Lowest level of a polyomino of 13 squares with free, repulsive and attractive walls

· · A B ·
· C D E ·
F G H I J
K L M · ·

In the union of these 13 unit squares, a particle has the energy ∫|∇ψ|² + ∮αψ², so that ∂ψ/∂n + αψ = 0 on the boundary. Here α = −1.5 along the left of C and the top of C; α = 0.5 along the bottom of IJ and the right of J; and α = 0 (free, or Neumann) on every other wall. Bound the lowest eigenvalue λ, in the continuum, and decide its sign. Also bound s = ∫ψ² over the walls with α = −1.5, for the normalized ground state.

Bounds are rounded outwards (lower ones down, upper ones up). Gaps and the bounds on s come from the printed numbers.

A constant ψ gives λ ≤ (0.5×3 − 1.5×2)/13 = −3/26. Along a straight run of squares, the energy per unit probability is at least the lowest level of an interval with the same length and end coefficients.

direction | runs | length | α at the ends | level ≥
along x | AB | 2 | 0, 0 | 0
along x | CDE | 3 | −1.5, 0 | −2.26
along x | FGHIJ | 5 | 0, 0.5 | 0.05
along x | KLM | 3 | 0, 0 | 0
along y | ADHM | 4 | 0, 0 | 0
along y | BEI | 3 | 0, 0.5 | 0.10
along y | CGL | 3 | −1.5, 0 | −2.26
along y | FK | 2 | 0, 0 | 0
along y | J | 1 | 0, 0.5 | 0.42

No square's two runs are cheaper than C's, so slicing gives λ ≥ −4.52.

From above, try a piecewise bilinear ψ with these corner values:

 ·  ·  0  0  0  ·
 · 20  2  0  0  ·
 0  2  1  0  0  0
 0  0  0  0  0  0
 0  0  0  0  ·  ·

Summed over A to M, ∫|∇ψ|² = (16 + 0 + 1372 + 16 + 0 + 16 + 16 + 4 + 0 + 0 + 0 + 0 + 0)/6 = 240 and ∫ψ² = (16 + 0 + 2020 + 28 + 0 + 16 + 28 + 4 + 0 + 0 + 0 + 0 + 0)/36 = 176/3. The integral of ψ² is 296 where α = −1.5 and 0 where α = 0.5. So λ ≤ −153/44 ≤ −3.477.

Hersch's method gives each shared edge its own number p, and adds p∫ψ² over that edge to the energy on one side and −p∫ψ² on the other, which changes nothing in total. Each square then separates into intervals with these Robin coefficients at their ends (α at walls), and λ is at least the lowest square's level. The table gives each interval's two coefficients and its ground state, with rounded constants and coordinates measured within the square, and adds up the exact levels, each rounded down.

square | x ends: ground state | y ends: ground state | level ≥
A | (0, 1.9): cos(1.06x) | (−2.2, 0): cosh(2.25(1−y)) | 1.12 − 5.07 = −3.95
B | (−1.9, 0): cosh(1.97(1−x)) | (0, 0): 1 | −3.90
C | (−1.5, 2.6): sinh(1.45(1−x) + 0.63) | (2.6, −1.5): sinh(1.45y + 0.63) | −2.12 − 2.12 = −4.24
D | (−2.6, 2): cosh(2.60(1−x) + 1.0) | (1.5, 2.2): cos(1.66y − 0.73) | −6.78 + 2.75 = −4.03
E | (−2, 0): cosh(2.07(1−x)) | (0.2, 0): cos(0.433(1−y)) | −4.27 + 0.18 = −4.09
F | (0, −2.2): cosh(2.25x) | (1.9, 0): cos(1.06(1−y)) | −5.07 + 1.12 = −3.95
G | (2.2, 1.4): cos(1.64x − 0.93) | (2, −2.6): cosh(2.60y + 1.0) | 2.68 − 6.78 = −4.10
H | (−1.4, 2.1): sinh(1.36(1−x) + 0.77) | (1.9, −1.5): sinh(1.48y + 1.0) | −1.86 − 2.20 = −4.06
I | (−2.1, 2.1): exp(−2.1x) | (0.5, −0.2): cos(0.426y − 0.86) | −4.41 + 0.18 = −4.23
J | (−2.1, 0.5): cosh(2.14(1−x) + 0.24) | (0.5, 0): cos(0.653(1−y)) | −4.57 + 0.42 = −4.15
K | (0, 0): 1 | (0, −1.9): cosh(1.97y) | −3.90
L | (0, 0.1): cos(0.311x) | (0, −2): cosh(2.07y) | 0.09 − 4.27 = −4.18
M | (−0.1, 0): cosh(0.322(1−x)) | (0, −1.9): cosh(1.97y) | −0.11 − 3.90 = −4.01

Hence λ ≥ −4.24, set by C. Subdividing tightens this. Each row below uses the optimal p on its grid for the lower bound, and Rayleigh–Ritz with piecewise biquadratic functions for the upper one. The best trial state's kinetic energy is 5.42. Graded parts grow as 1:3:5:… from both ends.

parts per side | numbers p | functions | lower | upper | gap/kinetic energy | time
1 | 17 | 71 | −4.23 | −4.02 | 3.9% | 8 ms
2 equal | 86 | 245 | −4.172 | −4.087 | 1.6% | 30 ms
4 graded | 380 | 905 | −4.130 | −4.106 | 0.44% | 50 ms
8 graded | 1592 | 3473 | −4.1165 | −4.1104 | 0.11% | 0.2 s
16 graded | 6512 | 13601 | −4.1126 | −4.1110 | 0.030% | 0.9 s

The attraction pulls λ below zero, which the constant trial state is the first to prove.

If α = −1.5 is changed to β, the old ground state shows that the new level is at most −4.1110 + (β + 1.5)s.

β | lower | upper | hence
−2.25 | −9.9528 | −9.9509 | s ≤ 7.79
−1.65 | −5.1104 | −5.1078 | s ≤ 6.67
−1.35 | −3.2048 | −3.2018 | s ≥ 6.04
−0.75 | −0.5969 | −0.5949 | s ≥ 4.68

The best biquadratic trial state has s = 6.36, with 50.0% along the left of C and 50.0% along the top of C.